Ground-state phase diagram of the Ising model on the tetragonal hyperhoneycomb net

The infinite tetragonal hyperhoneycomb net has sites (0,1,−1), (0,0,0), (0,0,2), (1,0,3), repeated with periods (2,0,0), (0,2,0) and (1,1,6), with metric R² = 3x² + 3y² + z². Each site has a spin σ = ±1, and H = Σ J σᵢσⱼ + Σ Y σᵢσⱼσₖσₗ, counting each pair once, with couplings labelled by symmetry class. Y acts on every image of the centred triangle (0,−1,−1), (0,1,−1), (0,0,0), (0,0,2) (1 per site).

class | R² | example | pairs per site
1 | 4 | (0,1,−1) to (0,0,0), Δz = ±1 | 1
1′ | 4 | (0,0,0) to (0,0,2), Δz = ±2 | 1/2
2 | 12 | (0,0,0) to (1,0,3), Δz = ±3 | 2

Bound the ground-state energy per site, E₀, for all real J₁, J₁′, J₂ and Y.

With spatial averages C = ⟨σᵢσⱼ⟩ and U = ⟨σᵢσⱼσₖσₗ⟩, the energy per site is E = J₁C₁ + (1/2)J₁′C₁′ + 2J₂C₂ + YU. An inequality that holds in every state of a small cluster can be averaged over all the cluster's symmetry images. That makes it a linear constraint on these moments in any configuration, periodic or not. Below, a, b, c, … are the values on a cluster's sites, in order, and brackets give the classes of their pairs.

On the triangle a (0,1,−1), b (0,0,0), c (0,0,2) [ab in class 1; bc in 1′; ac in 2], ⟨(a−b+c)²⟩ = 3 − 2C₁ − 2C₁′ + 2C₂ ≥ 1, as the sum is odd, so L₁ = 1 − C₁ − C₁′ + C₂ ≥ 0.
On the sites of L₁, (b+c−a)² ≥ 1 gives L₂ = 1 − C₁ + C₁′ − C₂ ≥ 0.
On the sites of L₁, (a+b−c)² ≥ 1 gives L₃ = 1 + C₁ − C₁′ − C₂ ≥ 0.
On the sites of L₁, (a+b+c)² ≥ 1 gives L₄ = 1 + C₁ + C₁′ + C₂ ≥ 0.
On the centred triangle a (0,−1,−1), b (0,1,−1), c (0,0,0), d (0,0,2), add these lines, whose means follow the arrows:
  −(ac + bc) → −2C₁
  −(ad + bd) → −2C₂
  2abcd → 2U
Over 2⁴ states the least sum is −2, so L₅ = 1 − C₁ − C₂ + U ≥ 0.
On the sites of L₅, add:
  −(ac + bc) → −2C₁
  ad + bd → 2C₂
  −2abcd → −2U
Over 2⁴ states the least sum is −2, so L₆ = 1 − C₁ + C₂ − U ≥ 0.
On the sites of L₅, add:
  ac + bc → 2C₁
  −(ad + bd) → −2C₂
  −2abcd → −2U
Over 2⁴ states the least sum is −2, so L₇ = 1 + C₁ − C₂ − U ≥ 0.
On the sites of L₅, add:
  ac + bc → 2C₁
  ad + bd → 2C₂
  2abcd → 2U
Over 2⁴ states the least sum is −2, so L₈ = 1 + C₁ + C₂ + U ≥ 0.

These enclose a polytope with 6 vertices. As E is linear, its least value at a vertex bounds E₀ from below.

vertex | k with Lₖ = 0 | C₁ | C₁′ | C₂ | U | E
I | 1, 2, 3, 5, 6, 7 | 1 | 1 | 1 | 1 | (2J₁ + J₁′ + 4J₂ + 2Y)/2
II | 1, 2, 4, 5, 6, 8 | 1 | −1 | −1 | −1 | (2J₁ − J₁′ − 4J₂ − 2Y)/2
III | 1, 3, 4, 6, 7, 8 | −1 | 1 | −1 | 1 | (J₁′ + 2Y − 2J₁ − 4J₂)/2
IV | 2, 3, 4, 5, 7, 8 | −1 | −1 | 1 | −1 | (4J₂ − 2J₁ − J₁′ − 2Y)/2
V | 1, 3, 5, 8 | 0 | 1 | 0 | −1 | (J₁′ − 2Y)/2
VI | 2, 4, 6, 7 | 0 | −1 | 0 | 1 | (2Y − J₁′)/2

Periodic structures realize these:
I: σ = +1 everywhere.
II: σ = −1 only where 2x + z ≡ 1, 2 mod 4 (4-site cell).
III: σ = −1 only where z ≡ 1 mod 2 (4-site cell).
IV: σ = −1 only where z ≡ 0 mod 3 (4-site cell).
V: σ = −1 only where x − y ≡ 0, 1 mod 4 (8-site cell).
VI: σ = −1 only where x + y − z ≡ 0 mod 4 (8-site cell).

As all 6 are realized, the bound is always exact. A realized vertex is a ground state wherever no adjacent vertex (in brackets) is lower, for example:
IV: 2J₁ + J₁′ + 2Y ≥ 0 (I), J₁ ≥ 2J₂ (II), J₁′ + 2Y ≥ 4J₂ (III), J₁ + J₁′ ≥ 2J₂ (V), J₁ + 2Y ≥ 2J₂ (VI).
V: J₁ + 2J₂ + 2Y ≥ 0 (I), J₁ ≥ J₁′ + 2J₂ (II), 2Y ≥ J₁ + 2J₂ (III), 2J₂ ≥ J₁ + J₁′ (IV).
VI: J₁ + J₁′ + 2J₂ ≥ 0 (I), J₁ ≥ 2J₂ + 2Y (II), J₁′ ≥ J₁ + 2J₂ (III), 2J₂ ≥ J₁ + 2Y (IV).

The last table starts from the box in which each moment has its own range, and admits the Lₖ by cluster size. It counts the region's vertices and those that a structure realizes. The searches whose results were kept took 0.4 s.

inequalities | vertices | realized | relative volume
none | 16 | 4 | 6.00
up to 3 sites | 8 | 4 | 2.00
up to 4 sites | 6 | 6 | 1.00